An interlayer exciton

The carriers' planes are d = 10 apart, so v = 1/√(r² + 100). In excitonic units the relative motion in the continuum plane has H = −½∇² + V, with V = −v. Enclose E, the third level with angular momentum m = 0.

Bounds are rounded outwards (lower ones down, upper ones up), and coefficients so as to lower each tangent and raise the parabola. Gaps and percentages come from the printed numbers.

Near 0, v ≈ 0.1 − 0.0005r², and far out v ≈ 1/r − 50/r³. Since V ≥ −1/r, the Coulomb level with two nodes, n = 5/2, gives E ≥ −1²/(2·2.5²) = −2/25. V is convex in 1/r, so it lies above its tangent at r = 13, −0.02267 − 0.498/r. Hence E ≥ −0.02267 − 0.498²/(2·2.5²) ≥ −0.04252. V is concave in r², so it lies below the parabola −0.04585 + 0.00001582r² that touches at r = 30. Its frequency is ω = √0.00003164, so E ≤ −0.04585 + 5ω ≤ −0.01772.

Some values, each from the unrounded v:
r | r·v | V | tangent | parabola
0.8 | 0.0797 | −0.0997 | −0.645 | −0.0458
3 | 0.287 | −0.0958 | −0.189 | −0.0457
7 | 0.573 | −0.0819 | −0.0938 | −0.0451
10 | 0.707 | −0.0707 | −0.0725 | −0.0443
20 | 0.894 | −0.0447 | −0.0476 | −0.0395
30 | 0.949 | −0.0316 | −0.0393 | −0.0316
40 | 0.970 | −0.0243 | −0.0351 | −0.0205
70 | 0.990 | −0.0141 | −0.0298 | 0.0317
100 | 0.995 | −0.00995 | −0.0277 | 0.112

Temple's E ≥ ⟨H⟩ − variance/(ρ − ⟨H⟩) needs a floor ρ under all but three levels of m = 0. The tangent at r = 18, with n = 7/2, gives −0.01146 − 0.668²/(2·3.5²) ≥ −0.02968, which is below E. Counting nodes in a staircase below V gives ρ = −0.01807.

Lehmann's and Ritz's bounds from (1 + αr)exp(−αr), with a geometric sequence of α chosen afresh in each row. The moments (uncertified) are Ritz's, and the variance is that of the mixture with the highest Temple bound. Gaps are relative to the binding at the best upper bound.
functions | first α | ratio | ⟨r⟩ | ⟨v⟩ | variance | lower | upper | gap/binding | seconds, given the α
3 | 0.11 | 1.2 | 38.4 | 0.0289 | 2.7e-5 | −0.0285 | −0.0236 | 0.19 | 0.04
4 | 0.1 | 1.5 | 34.7 | 0.0325 | 1.4e-5 | −0.0267 | −0.0246 | 0.080 | 0.2
5 | 0.1 | 1.3 | 28.0 | 0.0385 | 9.5e-6 | −0.02656 | −0.02621 | 0.013 | 0.05
7 | 0.09 | 1.3 | 26.4 | 0.0405 | 8.8e-7 | −0.026425 | −0.026410 | 5.7e-4 | 0.06
10 | 0.1 | 1.2 | 26.4 | 0.0405 | 3.6e-10 | −0.026411652 | −0.026411616 | 1.4e-6 | 0.09
14 | 0.09 | 1.2 | 26.4 | 0.0405 | 2.7e-12 | −0.02641161861 | −0.02641161833 | 1.1e-8 | 0.1

So −0.02641161861 ≤ E ≤ −0.02641161833. Half of the variance comes from r < 23 with three functions, and from r < 60 with 14. Relative to the binding energy, the earlier lower bounds fall short of the best upper one by 203% (Coulomb) and 61% (tangent).

Some low levels:
m, level | tangent | parabola | lower | upper
0, 1 | −0.0853 | −0.0719 | −0.074423 | −0.074422
1, 1 | −0.0607 | −0.0506 | −0.054360 | −0.054359
0, 2 | −0.0607 | −0.0353 | −0.042358 | −0.042357
2, 1 | −0.04252 | −0.0353 | −0.039166 | −0.039165
1, 2 | −0.04252 | −0.0248 | −0.032479 | −0.032478
0, 3 | −0.04252 | −0.01772 | −0.026412 | −0.026411
So 2p lies at least 0.012 below 2s, with which 1/r makes it degenerate. The first two s levels' upper bounds give binding energies in the ratio 1.8, against 9 for 1/r.